Lowest level of a quantum-well structure with 150 meV barriers

In this cross-section the outer rectangles reach to infinity. The inner columns are 3, 3 and 3 nm wide, and the inner rows, from the top, 6 and 5 nm high.

  1    2   [3]   4    5
  6   [7]  [8]  [9]  10
 11   12  [13] [14]  15
 16   17   18  [19]  20

Brackets mark the well material, with V = 0 and effective mass m = 0.067. Elsewhere V = 150 meV and m = 0.084. Bound the lowest level E of −∇·c∇ + V in the plane, where c = (38.1/m) meV·nm², and its binding energy below the continuum of the quantum wells. Where is the coarse lower bound's slack?

Bounds, including those on the binding energy, are rounded outwards (lower ones down, upper ones up). Gaps and binding energies come from the printed bounds.

In meV and nm, c = 568.7 in the well and 453.6 outside. Motion along any one column or row costs at least that line's one-dimensional lowest level ε.

line | well widths | ε ≥
column 1, 6, 11, 16 | no well | 150
column 2, 7, 12, 17 | 6 nm | 50.7
column 3, 8, 13, 18 | unbounded | 0
column 4, 9, 14, 19 | unbounded | 0
column 5, 10, 15, 20 | no well | 150
row 1, 2, 3, 4, 5 | 3 nm | 93.3
row 6, 7, 8, 9, 10 | 9 nm | 31
row 11, 12, 13, 14, 15 | 6 nm | 50.7
row 16, 17, 18, 19, 20 | 3 nm | 93.3

The outermost lines put the continuum's edge between 93.3607 and 93.3608. With ε as the potential along the other axis, and the smaller c throughout, the adiabatic bound is E ≥ 38.0 by columns and 53.7 by rows. Hard walls around a 6×11 nm rectangle give E ≤ 568.7×157π²/4356 ≤ 202.3, too high to show binding.

Hersch's method gives each shared border its own number p, and adds p∫ψ² over that border to the energy on one side and −p∫ψ² on the other, which changes nothing in total. Each rectangle then separates into intervals with these Robin coefficients at their ends (c∂ψ/∂n + pψ = 0), and E is at least the lowest rectangle's level. The table gives each interval's two coefficients and its ground state, with rounded constants and coordinates measured within the rectangle, and adds up the exact levels, each rounded down.

rectangle | x ends: ground state | y ends: ground state | level ≥
1 | (open, −160): exp(0.353x) | (−129, open): exp(−0.284y) | 150 − 56.5 − 36.7 = 56.8
2 | (160, −141): sinh(0.303x + 1.3) | (−152, open): exp(−0.335y) | 150 − 41.8 − 51.0 = 57.2
3 | (141, 141): cos(0.383x − 0.57) | (−123, open): exp(−0.216y) | 83.4 − 26.7 = 56.7
4 | (−141, 157): sinh(0.305(3−x) + 1.4) | (−152, open): exp(−0.335y) | 150 − 42.1 − 51.0 = 56.9
5 | (−157, open): exp(−0.346x) | (−133, open): exp(−0.293y) | 150 − 54.4 − 39.0 = 56.6
6 | (open, −238): exp(0.525x) | (114, 129): cos(0.264y − 0.76) | 150 − 124.9 + 31.5 = 56.6
7 | (238, −68): sin(0.195x + 0.44) | (115, 152): cos(0.250y − 0.68) | 21.5 + 35.5 = 57.0
8 | (68, 39): cos(0.244x − 0.46) | (46, 123): cos(0.201y − 0.38) | 33.7 + 22.9 = 56.6
9 | (−39, 224): sin(0.247(3−x) + 0.56) | (28, 152): cos(0.197y − 0.25) | 34.6 + 22.0 = 56.6
10 | (−224, open): exp(−0.494x) | (17, 133): sin(0.195(6−y) + 0.59) | 150 − 110.7 + 17.3 = 56.6
11 | (open, −172): exp(0.379x) | (128, −114): sinh(0.249y + 1.4) | 150 − 65.3 − 28.1 = 56.6
12 | (172, −172): exp(0.379x) | (143, −115): sinh(0.249y + 1.1) | 150 − 65.3 − 28.1 = 56.6
13 | (172, 11): cos(0.291x − 0.81) | (180, −46): sin(0.124y + 0.37) | 48.0 + 8.7 = 56.7
14 | (−11, 214): cos(0.285x + 0.068) | (129, −28): sin(0.137y + 0.54) | 46.1 + 10.6 = 56.7
15 | (−214, open): exp(−0.472x) | (81, −17): cos(0.132y − 0.94) | 150 − 101.0 + 7.8 = 56.8
16 | (open, −161): exp(0.355x) | (open, −128): exp(0.282y) | 150 − 57.2 − 36.2 = 56.6
17 | (161, −149): sinh(0.324x + 1.5) | (open, −143): exp(0.315y) | 150 − 47.8 − 45.1 = 57.1
18 | (149, −110): sinh(0.217x + 0.79) | (open, −180): exp(0.397y) | 150 − 21.4 − 71.5 = 57.1
19 | (110, 189): cos(0.389x − 0.46) | (open, −129): exp(0.227y) | 86.1 − 29.3 = 56.8
20 | (−189, open): exp(−0.417x) | (open, −81): exp(0.179y) | 150 − 78.8 − 14.5 = 56.7

Hence E ≥ 56.6, set by rectangles 5, 6, 8, 9, 10, 11, 12 and 16. Subdividing tightens this. Each row below uses the optimal p on its grid for the lower bound, and Rayleigh–Ritz with piecewise biquadratic functions for the upper one. Those end in exponential tails.

parts per inner side | per open side | numbers p | lower | upper | gap/binding | time
1 | 1 | 31 | 56.79 | 57.97 | 3.3% | 10 ms
2 | 2 | 142 | 57.19 | 57.44 | 0.69% | 30 ms
4 | 4 | 604 | 57.320 | 57.386 | 0.18% | 80 ms
8 | 8 | 2488 | 57.361 | 57.379 | 0.050% | 0.3 s
16 | 17 | 10676 | 57.3727 | 57.3769 | 0.012% | 1.7 s

It binds by 35.9838 to 35.9881 meV (the table divides by the first), where the adiabatic bound allows 39.7 and the certificate 36.8.

With undivided rectangles, the best p makes all 20 levels equal, and their Lagrange multipliers act as probabilities. On the best trial state the 20 inequalities have a total slack of 57.3769 − 56.79 ≈ 0.59. The shares, uncertified, are:

rectangle | multiplier | trial probability | slack
8 | 25.0% | 25.4% | 11.2%
9 | 16.6% | 17.0% | 5.2%
7 | 13.0% | 12.6% | 8.4%
13 | 12.1% | 12.0% | 12.8%
14 | 10.9% | 10.7% | 4.0%
3 | 5.2% | 4.9% | 6.7%
12 | 2.8% | 3.0% | 15.0%
10 | 2.5% | 2.6% | 0.5%
4 | 1.8% | 2.0% | 9.8%
19 | 2.1% | 1.9% | 4.9%
15 | 1.9% | 1.9% | 0.3%
2 | 1.8% | 1.8% | 7.6%
6 | 1.6% | 1.6% | 0.9%
18 | 1.0% | 1.0% | 8.1%
20 | 0.6% | 0.5% | 0.7%
11, 1 (each) | 0.3% | 0.3% | 1.1%
5 | 0.3% | 0.3% | 1.2%
17 | 0.2% | 0.2% | 0.5%
16 | <0.1% | <0.1% | <0.1%